A particle in a floor plan of 13 rectangles

A B C D E
· F G · ·
H I J · ·
K L M · ·

The columns are 3, 2, 2, 4 and 3 wide, and the rows, from the top, 4, 2, 2 and 2 high. Bound the lowest eigenvalue λ of the continuum −∇² in the lettered region, with ψ = 0 on its walls. How much does λ rise when one rectangle is removed?

Bounds, including those on each rise, are rounded outwards (lower ones down, upper ones up). Gaps and rises come from the printed bounds.

Enlarging the region lowers λ, so the enclosing 14×10 box gives λ ≥ π²(1/196 + 1/100) ≥ 0.1490. Rounding it into a disc of the same area 92 also lowers it (Faber–Krahn), so λ ≥ 2.4048²π/92 ≥ 0.1974. Along a wall-to-wall chord of length ℓ, the kinetic energy is at least π²/ℓ² per unit probability. Summed over the axis-parallel chords through a point, 1/ℓ² is 1/196 + 1/100 = 37/2450 in B and C; 1/100 + 1/49 = 149/4900 in I, J, L and M; 1/196 + 1/16 = 53/784 in A, D and E; 1/100 + 1/16 = 29/400 in F and G; 1/49 + 1/16 = 65/784 in H and K. So λ ≥ 37π²/2450 ≥ 0.1490.

The inscribed 14×4 rectangle ABCDE gives λ ≤ 53π²/784 ≤ 0.6673. A better trial state mixes the normalized ground states of three rectangles, each extended by zero: u₁ on ABCDE (14×4, level 0.6673), u₂ on BCFGIJLM (4×10, level 0.7156) and u₃ on HIJKLM (7×4, level 0.8183). Where they overlap, (∫uᵢuⱼ, ∫∇uᵢ·∇uⱼ) is (0.274, 0.0409) for u₁u₂; (0.317, 0.0954) for u₂u₃. These are rounded to the safe side, and ψ = 10u₁ + 9u₂ + 3u₃ has ∫ψ² ≥ 256.438 and ∫|∇ψ|² ≤ 144.5719, so λ ≤ 0.5638.

Hersch's method gives each shared edge its own number p, and adds p∫ψ² over that edge to the energy on one side and −p∫ψ² on the other, which changes nothing in total. Each rectangle then separates into intervals with these Robin coefficients at their ends (∞ at walls), and λ is at least the lowest rectangle's level. The table gives each interval's two coefficients and its ground state, with rounded constants and coordinates measured within the rectangle, and adds up the exact levels, each rounded down.

rectangle | x ends: ground state | y ends: ground state | level ≥
A | (∞, −0.48): sinh(0.400x) | (∞, ∞): sin(πy/4) | −0.161 + 0.616 = 0.455
B | (0.48, −0.02): cos(0.408x − 0.87) | (0.33, ∞): sin(0.532(4−y)) | 0.166 + 0.282 = 0.448
C | (0.02, 0.41): cos(0.414x − 0.048) | (0.32, ∞): sin(0.529(4−y)) | 0.171 + 0.279 = 0.450
D | (−0.41, 0.48): sinh(0.407(4−x) + 1.3) | (∞, ∞): sin(πy/4) | −0.167 + 0.616 = 0.449
E | (−0.48, ∞): sinh(0.400(3−x)) | (∞, ∞): sin(πy/4) | −0.161 + 0.616 = 0.455
F | (∞, 0.04): sin(0.810x) | (0, −0.33): cosh(0.457y) | 0.656 − 0.209 = 0.447
G | (−0.04, ∞): sin(0.759(2−x)) | (0.23, −0.32): cosh(0.355y + 0.77) | 0.576 − 0.126 = 0.450
H | (∞, −0.65): sinh(0.619x) | (0.24, ∞): sin(0.914(2−y)) | −0.384 + 0.835 = 0.451
I | (0.65, 0.15): cos(0.560x − 0.86) | (0.33, 0): cos(0.367(2−y)) | 0.314 + 0.134 = 0.448
J | (−0.15, ∞): sin(0.676(2−x)) | (0.42, −0.23): sinh(0.0377y + 0.090) | 0.457 − 0.002 = 0.455
K | (∞, −0.23): sin(0.312x) | (∞, −0.24): sin(0.593y) | 0.097 + 0.351 = 0.448
L | (0.23, 0.25): cos(0.471x − 0.45) | (∞, −0.33): sin(0.488y) | 0.221 + 0.238 = 0.459
M | (−0.25, ∞): sin(0.583(2−x)) | (∞, −0.42): sin(0.341y) | 0.339 + 0.116 = 0.455

Hence λ ≥ 0.447, set by F. Subdividing tightens this. Each row below uses the optimal p on its grid for the lower bound, and Rayleigh–Ritz with piecewise biquadratic functions for the upper one. Graded parts grow as 1:3:5:… from both ends.

parts per side | numbers p | functions | lower | upper | gap/upper | time
1 | 16 | 33 | 0.450 | 0.510 | 12% | 8 ms
2 equal | 84 | 169 | 0.467 | 0.500 | 6.6% | 20 ms
4 equal | 376 | 753 | 0.481 | 0.497 | 3.2% | 40 ms
8 equal | 1584 | 3169 | 0.4884 | 0.4951 | 1.4% | 0.1 s
8 graded | 1584 | 3169 | 0.4911 | 0.4946 | 0.71% | 0.1 s
16 graded | 6496 | 12993 | 0.49342 | 0.49438 | 0.19% | 0.7 s

The certificate's 0.447 closes 84% of the gap between Faber–Krahn's 0.1974 and the upper bound 0.49438.

Removing a rectangle can only raise λ. The same method encloses the new level, here for seven of the rectangles, favouring the well-occupied ones, beside the (uncertified) probability that each held before. Rises are measured from [0.49342, 0.49438].

removed | probability | lower | upper | rise
B, which cuts off A | 27% | 0.6449 | 0.6461 | 30% to 31%
C, which cuts off DE | 29% | 0.6438 | 0.6450 | 30% to 31%
D, which cuts off E | 9.6% | 0.5618 | 0.5632 | 13% to 15%
F | 8.5% | 0.6342 | 0.6353 | 28% to 29%
H | 0.8% | 0.5038 | 0.5055 | 1.9% to 2.5%
I | 5.5% | 0.5289 | 0.5305 | 6.9% to 7.6%
J | 3.2% | 0.5286 | 0.5302 | 6.9% to 7.5%